A waveguide of width 3 with two bulges

x | 0 | 3 | 9 | 10 | 13 | 14 | 17
ceiling | 3 | 7 | 4 | 1 | −2 | −1 | −3
floor | 0 | 1 | −1 | −2 | −4 | −5 | −6

Two hard walls run straight between these heights, and level beyond them. Bound the eigenvalues λₙ of −∇² below the continuum.

Bounds are rounded outwards (lower ones down, upper ones up), and all levels with the potential V are rounded down. Gaps and percentages come from the printed numbers.

The continuum's edge is π²/9 = 1.096623. A cross-section of width w costs at least V = π²/w², so the lowest level of −f″ + Vf is a lower bound. Trial states f(x) times the local transverse ground state instead see W = V + (π²(a² + ab + b²)/3 + (a − b)²/4)/w², where a and b are the floor's and ceiling's slopes. So every level of −f″ + Wf is an upper bound (Born–Huang).

x | w | a, b | Ww²
0 to 3 | 3 to 6 | 1/3, 4/3 | 16π²/9 + 1/4 = 17.80
3 to 9 | 6 to 5 | −1/3, −1/2 | 127π²/108 + 1/144 = 11.61
9 to 10 | 5 to 3 | −1, −3 | 16π²/3 + 1 = 53.64
10 to 13 | 3 to 2 | −2/3, −1 | 46π²/27 + 1/36 = 16.84
13 to 14 | 2 to 4 | −1, 1 | 4π²/3 + 1 = 14.16
14 to 17 | 4 to 3 | −1/3, −2/3 | 34π²/27 + 1/36 = 12.46

At the energy edge − κ², the solution that decays on the left starts with f′/f = κ. By Sturm, a level lies lower exactly if f has a node or ends with f′/f < −κ. In unit steps, integrate with each step's least V at κ = 0.85, and with its largest W at κ = 0.74. The integration carries unrounded values.

to x | w there | least V | f′/f | largest W | f′/f
1 | 4 | 0.617 | 0.601 | 1.977 | 1.145
2 | 5 | 0.395 | 0.389 | 1.112 | 0.823
3 | 6 | 0.274 | 0.204 | 0.712 | 0.549
4 | 35/6 | 0.274 | 0.083 | 0.341 | 0.205
5 | 17/3 | 0.290 | −0.003 | 0.362 | 0.004
6 | 11/2 | 0.307 | −0.072 | 0.384 | −0.170
7 | 16/3 | 0.326 | −0.130 | 0.408 | −0.387
8 | 31/6 | 0.347 | −0.181 | 0.435 | −0.847
9 | 5 | 0.370 | −0.227 | 0.465 | −7.3
10 | 3 | 0.395 | −0.266 | 5.960 | node
11 | 8/3 | 1.097 | 0.410 | 2.368 | –
12 | 7/3 | 1.388 | 0.900 | 3.094 | –
13 | 2 | 1.813 | 1.169 | 4.211 | –
14 | 4 | 0.617 | 0.669 | 3.540 | –
15 | 11/3 | 0.617 | 0.552 | 0.926 | –
16 | 10/3 | 0.734 | 0.585 | 1.121 | –
17 | 3 | 0.888 | 0.683 | 1.384 | –

The first ends above −0.85 with no node, so no level is below 0.3741. The second has a node, so λ₁ ≤ 0.5491. These and finer steps give these levels, where with V only the first is a bound:

step | levels with V | with W
1 | 0.3855, 0.6177, 0.9139, 0.9462 | 0.5401, 0.9825
1/4 | 0.4016, 0.6557, 0.9885, 1.0088 | 0.5160, 0.9136
1/32 | 0.4069, 0.6689, 1.0101, 1.0305 | 0.5101, 0.8973

Cutting off a lead 1.5 widths down with a Robin wall of coefficient κ leaves a tail that costs at least its threshold minus κ². So λₙ is at least the smaller of that and the cut region's n-th level, which finite elements bound by Lehmann–Goerisch. The same functions, with tails that decay at the rate κ, give upper bounds. Binding is the edge minus the upper bound.

n | κ | lower | upper | binding/edge | gap/binding
1 | 0.7846 | 0.480834 | 0.480835 | 56.2% | 0.00016%
2 | 0.5225 | 0.823499 | 0.823501 | 24.9% | 0.00073%

Neumann cuts at x = 0 and 17 leave level 3 at or above 1.145, so exactly two levels lie below the edge. Of the binding energies of the first two, in steps of 1/32, V gives 112% and 157%, and W gives 95% and 73%. The stepped V also has two spurious levels.